Bottom of the lowest band, from local energies, in a base-centred monoclinic lattice with space group C2

A particle in the infinite continuum has H = −∇² + V, where

V = 0.5 C₁ − C₂ − 0.5 C₃
C₁ = cos z
C₂ = cos x cos y
C₃ = cos(x − z) sin y

The coordinates are the phases bᵢ·r of the conventional cell's reciprocal basis, so ∇² = ∂x² + 0.5∂x∂z + 1.25∂y² + 1.5∂z², with energies in units of ħ²b₁²/2m. Reciprocal vectors G = (h, j, l) have integer entries with h + j even, and |G|² = h² + 0.5hl + 1.25j² + 1.5l². Bound the least energy E₀, which is measured from V's mean.

Bounds are rounded outwards (lower ones down, upper ones up). Percentages come from the printed numbers.

Term by term V ≥ −(0.5×1 + 1×1 + 0.5×1) = −2, and subdividing the cell proves V ≥ v = −1.62. To improve on E₀ ≥ −1.62, write H = (∇ + ∇S)†·(∇ + ∇S) + ε, with S real and periodic. Here ε = V + ∇²S − |∇S|² is the local energy of exp(−S). The first term is nonnegative and annihilates exp(−S), so min ε ≤ E₀ ≤ max ε (Barta).

Build S from C₁, C₂ and C₃. Each symmetrized wave C below has −∇²C = tC, so its coefficient in ∇Cᵢ·∇Cⱼ is that in CᵢCⱼ times (tᵢ + tⱼ − t)/2.

wave | t | size at most
C₁ | 1.5 | 1
C₂ | 2.25 | 1
C₃ | 3.25 | 1
C₄ = cos x sin y | 2.25 | 1
C₅ = cos(x − z) cos y | 3.25 | 1
C₆ = cos 2x | 4 | 1
C₇ = cos(x + z) cos y | 4.25 | 1
C₈ = cos 2y | 5 | 1
C₉ = cos 2z | 6 | 1
C₁₀ = sin 2y cos z | 6.5 | 1
C₁₁ = cos(x − 2z) sin y | 7.25 | 1
C₁₂ = cos(2x − 2z) | 8 | 1
C₁₃ = cos 2x cos 2y | 9 | 1
C₁₄ = cos(2x − z) sin 2y | 9.5 | 1
C₁₅ = cos(2x − 2z) cos 2y | 13 | 1

C₁² = 1/2 + (1/2) C₉, so |∇C₁|² = 3/4 − (3/4) C₉
C₁C₂ = (1/2) C₅ + (1/2) C₇, so ∇C₁·∇C₂ = (1/8) C₅ − (1/8) C₇
C₁C₃ = (1/2) C₄ + (1/2) C₁₁, so ∇C₁·∇C₃ = (5/8) C₄ − (5/8) C₁₁
C₂² = 1/4 + (1/4) C₆ + (1/4) C₈ + (1/4) C₁₃, so |∇C₂|² = 9/16 + (1/16) C₆ − (1/16) C₈ − (9/16) C₁₃
C₂C₃ = (1/4) C₁₀ + (1/4) C₁₄, so ∇C₂·∇C₃ = −(1/8) C₁₀ − (1/2) C₁₄
C₃² = 1/4 − (1/4) C₈ + (1/4) C₁₂ − (1/4) C₁₅, so |∇C₃|² = 13/16 − (3/16) C₈ − (3/16) C₁₂ + (13/16) C₁₅

For S = s₁C₁ + s₂C₂ + s₃C₃, ε has mean −0.75 s₁² − 0.5625 s₂² − 0.8125 s₃², and its terms include C₁ times 0.5 − 1.5 s₁, C₂ times −1 − 2.25 s₂ and C₃ times −0.5 − 3.25 s₃.

The coefficients 1/3, −4/9 and −2/13 would make ∇²S cancel V. Tuned for a term-by-term estimate, S = 0.3 C₁ − 0.44 C₂ − 0.15 C₃ gives
ε = −0.19468125 + 0.05 C₁ − 0.01 C₂ − 0.0125 C₃ + 0.05625 C₄ + 0.033 C₅ − 0.0121 C₆ − 0.033 C₇ + 0.01631875 C₈ + 0.0675 C₉ + 0.0165 C₁₀ − 0.05625 C₁₁ + 0.00421875 C₁₂ + 0.1089 C₁₃ + 0.066 C₁₄ − 0.01828125 C₁₅.
The waves add up to at most 0.5609 in size, so E₀ ≥ −0.756.

Tuned for the true minimum, S = 0.22 C₁ − 0.36 C₂ − 0.14 C₃ gives
ε = −0.125125 + 0.17 C₁ − 0.19 C₂ − 0.045 C₃ + 0.0385 C₄ + 0.0198 C₅ − 0.0081 C₆ − 0.0198 C₇ + 0.011775 C₈ + 0.0363 C₉ + 0.0126 C₁₀ − 0.0385 C₁₁ + 0.003675 C₁₂ + 0.0729 C₁₃ + 0.0504 C₁₄ − 0.015925 C₁₅.
At (0, 0, π), ε ≈ −0.385, and subdivision proves −0.436 ≤ ε ≤ 0.37 everywhere.

Since min ε is concave in S, it can be maximized numerically, and then proved by subdivision. The listed waves join S in order of their terms' sizes in the last ε above. The shortfall is measured from the upper end of −0.2071 ≤ E₀ ≤ −0.2070, which Ritz's method and a Schur complement give in 511 fully symmetric functions (the ground state is positive, so it has that symmetry).

waves in S | rounded coefficients of C₁, C₂, C₃ | E₀ ≥ | relative shortfall | time
C₁, C₂ and C₃ | 0.22, −0.36, −0.14 | −0.435 | 110% | 88 ms
+ C₁₃, C₁₄ | 0.26, −0.42, −0.13 | −0.348 | 68% | 0.2 s
+ C₄, C₉, C₁₁ | 0.31, −0.43, −0.15 | −0.267 | 29% | 0.2 s
+ C₅, C₆, C₇, C₈, C₁₀, C₁₂, C₁₅ | 0.31, −0.43, −0.15 | −0.241 | 16% | 0.6 s
+ 15 more from the previous row's ε | 0.32, −0.43, −0.15 | −0.222 | 7.2% | 2.8 s

Add one wave to C₁, C₂ and C₃ and optimize again, for six of the twelve others. C₄ with a rounded coefficient of 0.033 gives E₀ ≥ −0.377 (removing 25% of the shortfall), C₉ with 0.015 gives −0.379 (25%), C₁₁ with −0.010 gives −0.379 (25%) and C₁₃ with 0.014 gives −0.354 (36%). C₅ and C₁₄ each remove little or nothing.

Second-order perturbation theory gives −0.5²×(1/2)/1.5 − 1²×(1/4)/2.25 − 0.5²×(1/4)/3.25 ≈ −0.2137, which is provably too low, by about 3.2% of |E₀|.